Thermal magnetization of the spin-½ transverse-field Ising ferromagnet on the chain at T = 4

The infinite chain has a site at each integer. Bonds join sites that differ by 1. Each site has Pauli matrices X, Y, Z, and H is the sum of −XᵢXⱼ over bonds and −3 Zᵢ over sites. Bound ⟨Z₁⟩, where spin 1 is on the site at 0, in any equilibrium state at temperature T = 4 that has all of H's symmetries.

Bounds are rounded outwards (lower ones down, upper ones up), unless marked "about". Gaps come from the printed numbers.

In equilibrium no local operator a can lower the free energy, which gives the energy–entropy balance ⟨a†[H,a]⟩/T ≥ ⟨a†a⟩ ln(⟨a†a⟩/⟨aa†⟩). The right side is convex, and so at least its tangent (1 + t)⟨a†a⟩ − c⟨aa†⟩ whenever c ≥ eᵗ.

Let spins 2, 3 and 4 be those at positions 1, −1 and 2. Then [H, X₁] = −6iY₁ and [H, Z₁] = 2iY₁X₂ + 2iY₁X₃, and so on. Symmetry, with complex conjugation, reduces the averages needed below to m₁ = ⟨Z₁⟩, m₂ = ⟨X₁X₂⟩, m₃ = ⟨Y₁Y₂⟩, m₄ = ⟨Z₁Z₂⟩, m₅ = ⟨X₂X₃⟩ and m₆ = ⟨Z₁X₂X₃⟩. Each inequality is scaled to whole numbers.

For a lower bound:
a = Z₂ + iX₁Y₂ − iY₁X₂ − Z₁ has ⟨a†a⟩ = 4 + 4m₂ + 4m₃ − 4m₄, ⟨aa†⟩ = 4 − 4m₂ − 4m₃ − 4m₄ and ⟨a†[H,a]⟩ = 8 + 16m₂ + 8m₃ − 8m₄ + 8m₅, and with t = 1, c = 11/4 gives 5 − 15m₂ − 17m₃ − 5m₄ + 2m₅ ≥ 0.
a = X₂ + iY₂ + X₁ + iY₁ has ⟨a†a⟩ = 4 − 4m₁ + 2m₂ + 2m₃, ⟨aa†⟩ = 4 + 4m₁ + 2m₂ + 2m₃ and ⟨a†[H,a]⟩ = −24 + 28m₁ − 4m₂ − 12m₃ − 4m₄ + 4m₆, and with t = −1, c = 3/8 gives −18 + 34m₁ − m₂ − 9m₃ − 4m₄ + 4m₆ ≥ 0.
a = X₂ + iY₂ − X₁ − iY₁ has ⟨a†a⟩ = 4 − 4m₁ − 2m₂ − 2m₃, ⟨aa†⟩ = 4 + 4m₁ − 2m₂ − 2m₃ and ⟨a†[H,a]⟩ = −24 + 20m₁ + 20m₂ + 12m₃ + 4m₄ − 4m₆, and with t = −3/2, c = 1/4 gives −6 + 8m₁ + 7m₂ + 3m₃ + 2m₄ − 2m₆ ≥ 0.
Stationarity, ⟨[H, X₁Y₂]⟩ = 0, gives m₁ − 3m₂ + 3m₃ + m₆ = 0.
Added with weights 4, 4, 17, 18, these make −154 + 290m₁ + m₂ + m₃ − 2m₄ + 8m₅ ≥ 0. As no m exceeds 1 in size, m₁ ≥ 71/145, about 0.490.

For an upper bound:
a = X₂ − iY₂ has ⟨a†a⟩ = 2 + 2m₁, ⟨aa†⟩ = 2 − 2m₁ and ⟨a†[H,a]⟩ = 12 + 12m₁ + 4m₂, and with t = 2, c = 15/2 gives 12 − 18m₁ + m₂ ≥ 0.
As no m exceeds 1 in size, m₁ ≤ 13/18, about 0.722.

Imposing this for every a on k connected sites, at 12 equally spaced t up to ±2.2, with stationarity and positive density matrices on k + 1 sites, is a semidefinite program. Gaps are relative to a 14-site cluster's uncertified 0.62.
k | shapes of k sites | unknown averages | m₁ ≥ | m₁ ≤ | gap | time
1 | 1 | 4 | 0.401 | 0.694 | 47% | 0.06 s
2 | 1 | 12 | 0.571 | 0.641 | 11% | 0.09 s
3 | 1 | 37 | 0.598 | 0.632 | 5.5% | 0.6 s
4 | 1 | 123 | 0.607 | 0.628 | 3.4% | 30 s

At k = 3, the range is [−0.975, 0.975] without the balance inequalities, [0.598, 0.975] with only the negative t, [0.394, 0.632] with only the positive t, and [0.583, 0.640] with four t up to ±1.8. Leaving out stationarity gives [0.583, 0.637]. At other temperatures, with the t spaced to suit, it is [0.183, 0.187] at T = 16, [0.348, 0.361] at T = 8, [0.828, 0.891] at T = 2 and [0.928, 0.970] at T = 1.